Gap of a valence-bond solid of spins 3/2 and 1

An infinite chain repeats the sites A, B, C, of spins 3/2, 1, 3/2. H = Σhᵢ has P(5/2) on AB, 4P(5/2) on BC and P(2) + P(3) on CA, where P(J) projects two neighbours on total spin J. Bound the bulk gap Δ.

All bounds are rounded outwards (lower ones down, upper ones up). The percentage width comes from the printed bounds, as does the percentage after “at least”, which is rounded down.

The ground state Ω has n = 1, 1, 2 spin-½ singlets on AB, BC, CA, which caps J at 3/2, 3/2, 1, and is unique by the AKLT argument. With x = Sᵢ·Sᵢ₊₁:
AB: J = 1/2, 3/2, 5/2 has x = −5/2, −1, 3/2, so h = (2x + 5)(x + 1)/20
BC: J = 1/2, 3/2, 5/2 has x = −5/2, −1, 3/2, so h = (2x + 5)(x + 1)/5
CA: J = 0, 1, 2, 3 has x = −15/4, −11/4, −3/4, 9/4, so h = −(4x + 15)(4x + 11)(x − 3)/360

Upper bounds. The single mode ΣuᵢSᵢᶻΩ is orthogonal to Ω. Sᵢᶻ raises a bond's total spin J by at most 1, so the bond costs K|uᵢ − uᵢ₊₁|², with K the product of the top J's probability, the mean squared matrix element and the first penalty. Correlations are ⟨SᵢᶻSⱼᶻ⟩ = (Sᵢ+1)(Sⱼ+1)/3 times −n/(n+2) for each bond between.
bond | J: probability | squared element | K | −n/(n+2)
AB | 1/2: 4/9, 3/2: 5/9 | 3/2 → 5/2: 3/10 | 1/6 | −1/3
BC | 1/2: 4/9, 3/2: 5/9 | 3/2 → 5/2: 3/10 | 2/3 | −1/3
CA | 0: 3/8, 1: 5/8 | 1 → 2: 2/3 | 5/12 | −1/2
For uᵢ = (−1)ⁱ a cell has energy 5 and squared norm 512/51, so Δ ≤ 255/512. Multiplying uᵢ by 3, 1, 0 on A, B, C changes these to 85/12 and 1331/68, so Δ ≤ 0.362. Optimizing a plane wave that alters Ω's matrix-product tensors on 1, 2, 3, 4 sites (9, 30, 108, 336 parameters, 0.4 s) gives Δ ≤ 0.360, 0.3407, 0.3383, 0.3381 at a phase per cell of π. On 3 sites, waves with Sᶻ = 0, 1, 2 give 0.3383, 0.3383, 0.822.

On three sites the penalized spins of the two bonds overlap by 6j symbols. The lowest sectors of h₁ + h₂ with several states in which both bonds can be penalized:
sites | total spin | bond spins | overlaps | least nonzero level
ABC | 1 | 5/2 × 5/2 | [[1/10]] | 25E² − 125E + 99 = 0, E = (25 − √229)/10
ABC | 2 | 5/2 × 5/2 | [[3/10]] | 25E² − 125E + 91 = 0, E = (25 − 3√29)/10
ABC | 3 | 5/2 × 5/2 | [[3/5]] | 25E² − 125E + 64 = 0, E = (25 − 3√41)/10
BCA | 1 | 5/2 × 2 | [[√5/10]] | 5E² − 25E + 19 = 0, E = (25 − 7√5)/10
BCA | 2 | 5/2 × 2,3 | [[√35/10,√2/10]] | (E − 1)(25E² − 125E + 63) = 0, E = (25 − √373)/10
BCA | 3 | 5/2 × 2,3 | [[2√5/5,√5/5]] | 1
CAB | 1 | 2 × 5/2 | [[√5/10]] | 20E² − 40E + 19 = 0, E = (10 − √5)/10
CAB | 2 | 2,3 × 5/2 | [[√35/10], [√2/10]] | (E − 1)(100E² − 200E + 63) = 0, E = (10 − √37)/10
CAB | 3 | 2,3 × 5/2 | [[2√5/5], [√5/5]] | 1
Over all sectors, listed or not, the nonzero levels are at least 0.579 on ABC; 0.5686 on BCA; 0.3917 on CAB. As H² ≥ Σ(hᵢ + hᵢ₊₁)² − Σhᵢ², and h² is at most its largest weight times h, H² ≥ γH holds with γ, set by BC, equal to 0.579 + 0.5686 − 4, which is not positive.

Lower bounds. Let εₘ be the least nonzero level of m consecutive terms with open ends. Terms more than 1 apart commute, so their products are ≥ 0, and ‖h‖ ≤ 4. Squaring the block and adding its translates, as Knabe did, then gives Δ ≥ (mεₘ − 4)/(m − 1), which no length below makes positive. More flexibly, a semidefinite program makes Σᵢⱼhᵢhⱼ/(m − |i − j|) − γΣhᵢ/m + Y⊗1 − 1⊗Y ≥ 0 on the block, where Y acts on the excited states of m − 1 terms, within each total spin. Over all translates Y cancels and only distant products are missing, so H² ≥ γH and Δ ≥ γ.
m | largest matrix | εₘ ≥ | its total spin and sites | unknowns in Y | γ | seconds
2 | 3 | 0.3917 | 2, CAB | 4 | fails (≈ −0.29) | 0.03
3 | 9 | 0.3987 | 2, BCAB | 36 | 0.245 | 0.1
4 | 30 | 0.3854 | 5/2, ABCAB | 336 | 0.327 | 0.3
5 | 81 | 0.3661 | 2, CABCAB | 3247 | 0.3368 | 7
6 | 276 | 0.3623 | 2, BCABCAB | – | not run | 0.6

What mattered at m = 4. Each version of that inequality is limited by a worst block state (uncertified), whose products at distance 0, 1, … add up to about the best γ, in units of its energy. With Y = 0 it has 6, 49, 41, 4% of its energy on successive terms, whereas Y forces equal shares, on average over where the block starts.
version | % of its energy in the leading parts of h | products by distance | γ
Y = 0 | CA(2): 48, AB(5/2): 40, BC(5/2): 11, CA(3): 1 | 1.319, −1.265, 0.084, 0.0002 | 0.138
no products beyond distance 1 | CA(2): 45, AB(5/2): 41, BC(5/2): 13, CA(3): 1 | 1.387, −1.232 | 0.155
full | CA(2): 48, AB(5/2): 43, BC(5/2): 8, the rest: 1 | 1.241, −0.984, 0.067, 0.003 | 0.327

So 0.3368 ≤ Δ ≤ 0.3381, a width of 0.38% of the upper bound. The bound from the best explicit u above is too high by at least 7.0%.